A sum of squares for the Majorana–Hubbard model on a graph of six sites and seven bonds

The γᵢ are Hermitian, with γᵢγⱼ + γⱼγᵢ = 2δᵢⱼ, and act on 8 states, of both fermion parities. A string is a Hermitian product such as iγ₁γ₂, and squares to 1. Enclose the lowest eigenvalue E₀ of
  (a) H = −iγ₁γ₂ − iγ₁γ₃ − iγ₂γ₄ − iγ₃γ₅ − iγ₃γ₆ − iγ₄γ₅ − iγ₄γ₆ + γ₃γ₄γ₅γ₆
  (b) H = 3iγ₁γ₂ + 3iγ₁γ₃ + 3iγ₂γ₄ + 3iγ₃γ₅ + 3iγ₃γ₆ + 3iγ₄γ₅ + 3iγ₄γ₆ + 2γ₃γ₄γ₅γ₆

Bounds are rounded outwards (lower ones down, upper ones up). Unless stated otherwise, percentages come from the rounded numbers as printed.

(a) Giving each term its own lowest eigenvalue, E₀ ≥ −8. The aim is to write the energy as a constant plus squares A†A, whose means cannot be negative. Take
  A₁ = 8 − iγ₁γ₃ − 9iγ₃γ₅ − 8iγ₄γ₅ − 2iγ₄γ₆ − 2γ₃γ₄ + 3γ₁γ₅ + 2γ₂γ₅ − γ₁γ₆ + 9γ₅γ₆ + 2iγ₂γ₃γ₅γ₆
    A₁†A₁ = 317 − 70iγ₁γ₃ − 170iγ₃γ₅ − 56iγ₄γ₅ − 176iγ₄γ₆ − 4γ₁γ₃γ₄γ₅ − 8γ₁γ₃γ₄γ₆ − 40iγ₁γ₄ − 180iγ₃γ₆ + 72γ₃γ₄γ₅γ₆ − 32iγ₂γ₄ + 32γ₂γ₃γ₄γ₆
  A₂ = 10 − 6iγ₁γ₂ − 5iγ₁γ₃ + 4γ₃γ₄γ₅γ₆ − γ₁γ₅ + 4γ₂γ₅
    A₂†A₂ = 194 − 120iγ₁γ₂ − 100iγ₁γ₃ + 80γ₃γ₄γ₅γ₆ − 48iγ₁γ₅ − 12iγ₂γ₅ − 48iγ₁γ₂γ₃γ₄γ₅γ₆ − 10iγ₃γ₅ + 8γ₁γ₃γ₄γ₆ − 32γ₂γ₃γ₄γ₆
  A₃ = (2 − 4i)γ₁ + (−7 − i)γ₂ + 6γ₅ + 10iγ₄
    A₃†A₃ = 206 − 60iγ₁γ₂ + 48iγ₁γ₅ + 40iγ₁γ₄ + 12iγ₂γ₅ − 140iγ₂γ₄ − 120iγ₄γ₅
Let W = A₁†A₁ + A₂†A₂ + A₃†A₃, and compare it with the energy term by term:
operator | coefficient in W | in 180H
iγ₁γ₂ | −120 − 60 = −180 | −180
iγ₁γ₃ | −70 − 100 = −170 | −180
iγ₂γ₄ | −32 − 140 = −172 | −180
iγ₃γ₅ | −170 − 10 = −180 | −180
iγ₃γ₆ | −180 | −180
iγ₄γ₅ | −56 − 120 = −176 | −180
iγ₄γ₆ | −176 | −180
γ₃γ₄γ₅γ₆ | 72 + 80 = 152 | 180
γ₁γ₃γ₄γ₅ | −4 | 0
γ₁γ₃γ₄γ₆ | −8 + 8 = 0 | 0
iγ₁γ₄ | −40 + 40 = 0 | 0
γ₂γ₃γ₄γ₆ | 32 − 32 = 0 | 0
iγ₁γ₅ | −48 + 48 = 0 | 0
iγ₂γ₅ | −12 + 12 = 0 | 0
iγ₁γ₂γ₃γ₄γ₅γ₆ | −48 | 0
1 | 317 + 194 + 206 = 717 | 0
So 180H = W − 717 − 10iγ₁γ₃ − 8iγ₂γ₄ − 4iγ₄γ₅ − 4iγ₄γ₆ + 28γ₃γ₄γ₅γ₆ + 4γ₁γ₃γ₄γ₅ + 48iγ₁γ₂γ₃γ₄γ₅γ₆. As ⟨W⟩ ≥ 0 and no string's mean exceeds 1 in size, E₀ ≥ (−717 − 10 − 8 − 4 − 4 − 28 − 4 − 48)/180 = −823/180 ≥ −4.5723.

For an upper bound, start from the state with iγ₁γ₂ = iγ₄γ₅ = iγ₃γ₆ = 1. With c = cos θ and s = sin θ, U = exp(iθG/2) has U†PU = cP + i·sPG if P anticommutes with G. Apply U in turn for
  G = iγ₁γ₆, c₁ = 24/25, s₁ = 7/25
  G = iγ₂γ₅, c₂ = 24/25, s₂ = 7/25
Only products of the fixed strings have nonzero means in the starting state, so ⟨iγ₁γ₂⟩ = c₁c₂ = 576/625, ⟨iγ₁γ₃⟩ = s₁ = 7/25, ⟨iγ₂γ₄⟩ = s₂ = 7/25, ⟨iγ₃γ₅⟩ = ⟨iγ₄γ₆⟩ = 0, ⟨iγ₃γ₆⟩ = c₁ = 24/25, ⟨iγ₄γ₅⟩ = c₂ = 24/25, ⟨γ₃γ₄γ₅γ₆⟩ = −c₁c₂ = −576/625. This gives ⟨H⟩ = −576/625 − 7/25 − 7/25 − 24/25 − 24/25 − 576/625 = −4.3232.

Hence −4.5723 ≤ E₀ ≤ −4.3232, a gap of 5.8% of the trial energy's depth below the spectrum's mean (at 0). Numerically (uncertified) E₀ ≈ −4.3778, so the lower bound has 78% of the slack. Of the unrounded lower bound's slack in the ground state, in shares rounded to add up, the squares in turn hold 9%, 14%, 14%, and the leftover terms 63%.

(b) Term by term, E₀ ≥ −23. Take
  A₁ = 8 + 4iγ₁γ₃ + 5iγ₃γ₅ + 5iγ₃γ₆ − iγ₄γ₅ + iγ₄γ₆ + 2γ₃γ₄γ₅γ₆ + 3γ₃γ₄ + iγ₁γ₄γ₅γ₆
    A₁†A₁ = 146 + 60iγ₁γ₃ + 90iγ₃γ₅ + 78iγ₃γ₆ − 6iγ₄γ₅ + 66iγ₄γ₆ + 60γ₃γ₄γ₅γ₆ − 2γ₁γ₃γ₄γ₅ + 2γ₁γ₃γ₄γ₆ + 24iγ₁γ₄
  A₂ = 3 + 3iγ₁γ₂ + iγ₂γ₄ + γ₂γ₃
    A₂†A₂ = 20 + 18iγ₁γ₂ + 6iγ₂γ₄ + 6iγ₁γ₃ + 2iγ₃γ₄
  A₃ = 9γ₄ + 2iγ₁ − 5iγ₂ + iγ₃ + 8iγ₅ + 2iγ₆
    A₃†A₃ = 179 − 36iγ₁γ₄ + 90iγ₂γ₄ − 18iγ₃γ₄ + 144iγ₄γ₅ + 36iγ₄γ₆
Let W = 3A₁†A₁ + 15A₂†A₂ + 2A₃†A₃:
operator | in W | in 90H
iγ₁γ₂ | 15·18 = 270 | 270
iγ₁γ₃ | 3·60 + 15·6 = 270 | 270
iγ₂γ₄ | 15·6 + 2·90 = 270 | 270
iγ₃γ₅ | 3·90 = 270 | 270
iγ₃γ₆ | 3·78 = 234 | 270
iγ₄γ₅ | 3·(−6) + 2·144 = 270 | 270
iγ₄γ₆ | 3·66 + 2·36 = 270 | 270
γ₃γ₄γ₅γ₆ | 3·60 = 180 | 180
γ₁γ₃γ₄γ₅ | 3·(−2) = −6 | 0
γ₁γ₃γ₄γ₆ | 3·2 = 6 | 0
iγ₁γ₄ | 3·24 + 2·(−36) = 0 | 0
iγ₃γ₄ | 15·2 + 2·(−18) = −6 | 0
1 | 3·146 + 15·20 + 2·179 = 1096 | 0
So 90H = W − 1096 + 36iγ₃γ₆ + 6γ₁γ₃γ₄γ₅ − 6γ₁γ₃γ₄γ₆ + 6iγ₃γ₄. Thus E₀ ≥ (−1096 − 36 − 6 − 6 − 6)/90 = −115/9 ≥ −12.7778.

For an upper bound, start from the state with iγ₁γ₂ = iγ₄γ₅ = iγ₃γ₆ = −1. Apply U in turn for
  G = iγ₁γ₆, c₁ = 12/13, s₁ = 5/13
  G = iγ₂γ₅, c₂ = 12/13, s₂ = 5/13
Then ⟨iγ₁γ₂⟩ = ⟨γ₃γ₄γ₅γ₆⟩ = −c₁c₂ = −144/169, ⟨iγ₁γ₃⟩ = −s₁ = −5/13, ⟨iγ₂γ₄⟩ = −s₂ = −5/13, ⟨iγ₃γ₅⟩ = ⟨iγ₄γ₆⟩ = 0, ⟨iγ₃γ₆⟩ = −c₁ = −12/13, ⟨iγ₄γ₅⟩ = −c₂ = −12/13. This gives ⟨H⟩ = 3·(−144/169) + 3·(−5/13) + 3·(−5/13) + 3·(−12/13) + 3·(−12/13) + 2·(−144/169) = −2046/169 ≤ −12.1065.

Hence −12.7778 ≤ E₀ ≤ −12.1065, a gap of 5.5% of the trial energy's depth below the spectrum's mean (at 0). Numerically E₀ ≈ −12.2984, so the lower bound has 71% of the slack. The squares hold 14%, 16%, 20%, and the leftover terms 50%.